Delsarte–Yudin bounds for 27 pure states on ℂP² with the Gaussian core exp(−6r²)

N = 27 pure states of a system with 3 levels act as classical particles. Unit vectors x and y have the distance r = √(1 − |⟨x,y⟩|²). The energy E sums exp(−6r²) over all 351 pairs, and E₀ is its minimum.

Bounds are rounded outwards (lower ones down, upper ones up). Gaps come from the printed bounds.

With t = |⟨x,y⟩|², a pair has f(t) = exp(6t − 6). The zonal polynomials of ℂP² are P₁ = (3t − 1)/2, P₂ = (10t² − 8t + 1)/3, P₃ = (35t³ − 45t² + 15t − 1)/4, P₄ = (126t⁴ − 224t³ + 126t² − 24t + 1)/5, … By the addition theorem, each structure factor S_k = 1 + (2/27) Σ_pairs P_k(t) is a sum of squares. For h = Σ c_k P_k,
E = 364.5 c₀ − 13.5 h(1) + Σ_pairs (f − h) + 13.5 Σ_(k≥1) c_k S_k,
so E₀ ≥ 364.5 c₀ − 13.5 h(1) if h ≤ f and c₁, c₂, … ≥ 0.

Where should h touch f? The uniform moments are ⟨t^j⟩ = 1/3, 1/6, 1/10, 1/15, … If S₁ to S_m vanished, a particle's 26 partners would have Σ t^j = 27⟨t^j⟩ − 1 = 8, 7/2, 17/10, 4/5, … up to j = m. Rule m, the Gauss or Radau quadrature for these sums, puts w partners at each root t of a polynomial. As f's derivatives are nonnegative, its Hermite interpolant there is an h ≤ f. Each has c_k ≥ 0, and proves E₀ ≥ 13.5 Σ w f. The last column is the rule's own 1 + Σ w P_(m+1)(t), which no real configuration can make negative. All entries are calculated from the unrounded t and w.
m | polynomial | t (w) | f(t) | lower bound | S_(m+1)
1 | 13t − 4 | 4/13 (26) | 0.01570 | 5.51 | −3.5
2 | t(16t − 7) | 0 (7.71), 7/16 (18.29) | 0.002479, 0.03422 | 8.70 | −1.5
3 | 20t² − 12t + 1 | 1/10 (12.5), 1/2 (13.5) | 0.004517, 0.04979 | 9.835 | 1.1
At m = 4, the rule has a root outside (0, 1). Rule 3 has S₅ = 2.6, S₆ = −0.23, S₇ = 0.76, S₈ = 1.5, S₉ = 0.99.

For an explicit h of degree 3, round the nodes to 0.1, 0.1, 0.5, 0.5 (doubled where h is tangent). Calculated unrounded and shown to 5 decimals, f's divided differences are
order 0: 0.00452, 0.00452, 0.04979, 0.04979
order 1: 0.0271, 0.11318, 0.29872
order 2: 0.21519, 0.46387
order 3: 0.62168
h = 0.00452 + 0.0271(t − 0.1) + 0.21519(t − 0.1)² + 0.62168(t − 0.1)²(t − 0.5)
= 0.00085 + 0.05245t − 0.21999t² + 0.62168t³
= 0.04384 + 0.16631 P₁ + 0.1738 P₂ + 0.07105 P₃.
Here f − h = (t − 0.1)²(t − 0.5)² f⁽⁴⁾(ξ)/24 ≥ 0, h(1) = 0.455 and E₀ ≥ 9.83.

Rule 3 violates S₆ ≥ 0. Linear programs go further, with h ≤ f proved in interval arithmetic.
degree | k > 3 held at S_k ≈ 0 | nearest shells t (w) with w ≥ 0.01, uncertified | lower bound | next S_k ≤ −0.002 (k ≤ 16) | seconds
6 | 6 | 0 (0.65), 0.109 (12.01), 0.502 (13.34) | 9.851 | – | 0.04

The best of 1000 numerical descents has, numerically, 9 kinds of site, with t from 0.001 to 0.602. Its verified energy gives 9.851 ≤ E₀ ≤ 10.046. Random positions average 19.162, so the correlation energy (the amount that the upper bound saves) is 9.116. Relative to the correlation energy, the gap is 50% at degree 1, 15% at 2, 2.3% at 3 and 2.1% at 6.

Of the remaining gap of 0.195, Σ (f − h) supplies 62.0% (all shares are uncertified, and from unrounded values). Here the trial's pairs are assigned to the relaxed optimum's nearest shell in t:
r | partners, relaxed | partners, trial | share of gap
0.706 | 13.3 | 13.33 | 47.6%
0.944 | 12.0 | 10.22 | 13.1%
1.000 | 0.65 | 2.44 | 1.3%
The S_k supply 38.0%. Forbidding P_k at degree 6 adds the last column to the relative gap. A 0 means zero within the solvers' tolerance.
k | c_k | relaxed S_k | trial S_k | share of gap | loss
1 | 0.164 | 0 | 0.00012 | 0.1% | 93%
2 | 0.170 | 0 | 0.0059 | 7.0% | 42%
3 | 0.0671 | 0 | 0.017 | 8.2% | 12%
4 | 0 | 1.2 | 1.5 | 0% | 0
5 | 0 | 2.5 | 1.7 | 0% | 0
6 | 0.00531 | 0 | 0.61 | 22.7% | 0.17%

No slack term can exceed the gap, so a ground state has every r ≥ 0.34 (by interval bounds on the last f − h; the trial's least is 0.631) and S₁ ≤ 0.195/(13.5c₁) ≤ 0.089.